Sharing out the kinetic energy in He₄H₇¹⁴⁺ as a centred tetrahedron with a larger concentric octahedron

Nucleus 1 (charge 1) is at the origin; nuclei 2–5 (charge 2) are 0.48 from the origin along (1,1,1), (1,−1,−1), (−1,1,−1) and (−1,−1,1); nuclei 6–11 (charge 1) are 0.72 from the origin along ±x, ±y and ±z. They are held fixed. An electron in ℝ³, at distances r₁, …, r₁₁ from them, has H = −½Δ − 1/r₁ − 2/r₂ − 2/r₃ − 2/r₄ − 2/r₅ − 1/r₆ − … − 1/r₁₁ in atomic units. How well do fragments of fewer than 11 nuclei bound its ground energy E from below?

Bounds are rounded outwards (lower ones down, upper ones up). Gaps, and the percentages of them closed, come from the printed bounds.

The point group Td makes the sites within {2–5} and {6–11} equivalent. The distances are
site | to 1 | to 2–5 | to 6–11
1 | – | 0.48 (×4) | 0.72 (×6)
2 | 0.48 | 0.784 (×3) | 0.591 (×3), 1.07 (×3)
6 | 0.72 | 0.591 (×2), 1.07 (×2) | 1.02 (×4), 1.44

If H is an average of Hamiltonians with charges on fewer sites, E is at least the average of their ground energies, since H's ground state is a trial state for each of these fragments. If each fragment's weight is shared among its images under Td, it's enough to match the total charges 1 on {1}, 8 on {2–5} and 6 on {6–11}. Single atoms do best with charge 15 each and the weights 1/15, 8/15 and 2/5, which gives E ≥ −112.5. For more sites, a search with linear programs picks weights, and charges in steps of 1. Beyond pairs it skips some sets of sites, favouring the most spread out. Pairs are certified in spheroidal coordinates, larger fragments by Birman–Schwinger.

With nearest-neighbour pairs:
−½Δ − 7/r₁ − 8/r₂ (sites 0.48 apart) ≥ −48.02, weight 1/7
−½Δ − 8/r₂ − 7/r₆ (sites 0.591 apart) ≥ −44.42, weight 6/7
The charges add up: (1/7)(7) = 1 on {1}; (1/7)(8) + (6/7)(8) = 8 on {2–5}; (6/7)(7) = 6 on {6–11}. So E ≥ −(1/7)(48.02) − (6/7)(44.42) ≥ −44.94.

With all pairs:
−½Δ − 8/r₁ − 8/r₆ (sites 0.72 apart) ≥ −44.03, weight 1/8
−½Δ − 8/r₂ − 8/r₃ (sites 0.784 apart) ≥ −42.84, weight 3/16
−½Δ − 7/r₂ − 7/r₉ (sites 1.07 apart) ≥ −31.22, weight 1/2
−½Δ − 8/r₂ − 8/r₉ ≥ −39.58, weight 3/16
The charges add up: (1/8)(8) = 1 on {1}; (3/16)(16) + (1/2)(7) + (3/16)(8) = 8 on {2–5}; (1/8)(8) + (1/2)(7) + (3/16)(8) = 6 on {6–11}. So E ≥ −(1/8)(44.03) − (3/16)(42.84) − (1/2)(31.22) − (3/16)(39.58) ≥ −36.57.

With triples:
−½Δ − 5/r₁ − 5/r₆ − 5/r₁₁ (sites 0.72, 0.72, 1.44 apart) ≥ −26.95, weight 1/5
−½Δ − 5/r₂ − 5/r₃ − 5/r₁₁ (sites 0.784, 1.07, 1.07 apart) ≥ −25.05, weight 4/5
The charges add up: (1/5)(5) = 1 on {1}; (4/5)(10) = 8 on {2–5}; (1/5)(10) + (4/5)(5) = 6 on {6–11}. So E ≥ −(1/5)(26.95) − (4/5)(25.05) ≥ −25.43.

With quadruples:
−½Δ − 4/r₁ − 4/r₂ − 4/r₉ − 4/r₁₀ (sites 0.48, 0.72, 0.72, 1.07, 1.07, 1.02 apart) ≥ −27.95, weight 1/4
−½Δ − 4/r₂ − 4/r₃ − 1/r₇ − 4/r₁₁ (sites 0.784, 0.591, 1.07, 1.07, 1.07, 1.02 apart) ≥ −19.76, weight 5/24
−½Δ − 4/r₂ − 5/r₃ − 3/r₇ − 5/r₁₁ ≥ −26.57, weight 1/12
−½Δ − 5/r₂ − 5/r₃ − 5/r₁₁ (sites 0.784, 1.07, 1.07 apart) ≥ −25.05, weight 11/24
The charges add up: (1/4)(4) = 1 on {1}; (1/4)(4) + (5/24)(8) + (1/12)(9) + (11/24)(10) = 8 on {2–5}; (1/4)(8) + (5/24)(5) + (1/12)(8) + (11/24)(5) = 6 on {6–11}. So E ≥ −(1/4)(27.95) − (5/24)(19.76) − (1/12)(26.57) − (11/24)(25.05) ≥ −24.80.

All 11 nuclei together, with 18 Sturmian shells each, give −21.8064 ≤ E ≤ −21.8025 in 2.6 s. Gaps are measured from −21.8025.
fragments | site sets tried | lower | gap/(−E) | previous gap closed | added time
atoms | 3 | −112.5 | 416% | – | –
nearest-neighbour pairs | 2 | −44.94 | 106% | 74% | 70 ms
all pairs | 7 | −36.57 | 68% | 36% | 0.2 s
triples | 10 | −25.43 | 17% | 75% | 6.4 s
quadruples | 11 | −24.80 | 14% | 17% | 15 s

By weight, the chosen pairs are 0.973 apart, against 0.862 over all 55 pairs. Searching again without one pair and its equivalents takes −36.57 to −39.83 for {2,3}, −37.15 for {1,6} and −36.97 for {2,9}. The pair bound lets each fragment choose its own state, with these uncertified moments:
state | ⟨−½Δ⟩ | ⟨1/r⟩ at 1 | ⟨1/r⟩ at 2–5 | ⟨1/r⟩ at 6–11
{1,6}, charges 8, 8 | 29.1 | 4.57 | – | 4.57
{2,3}, charges 8, 8 | 29.7 | – | 4.53 | –
{2,9}, charges 7, 7 | 23.6 | – | 3.92 | 3.92
{2,9}, charges 8, 8 | 31.4 | – | 4.44 | 4.44
all 11 | 4.7 | 2.81 | 1.94 | 1.37
On average they pay 26.9 of kinetic energy for 63.5 of attraction, where the real state pays 4.7 for 26.5.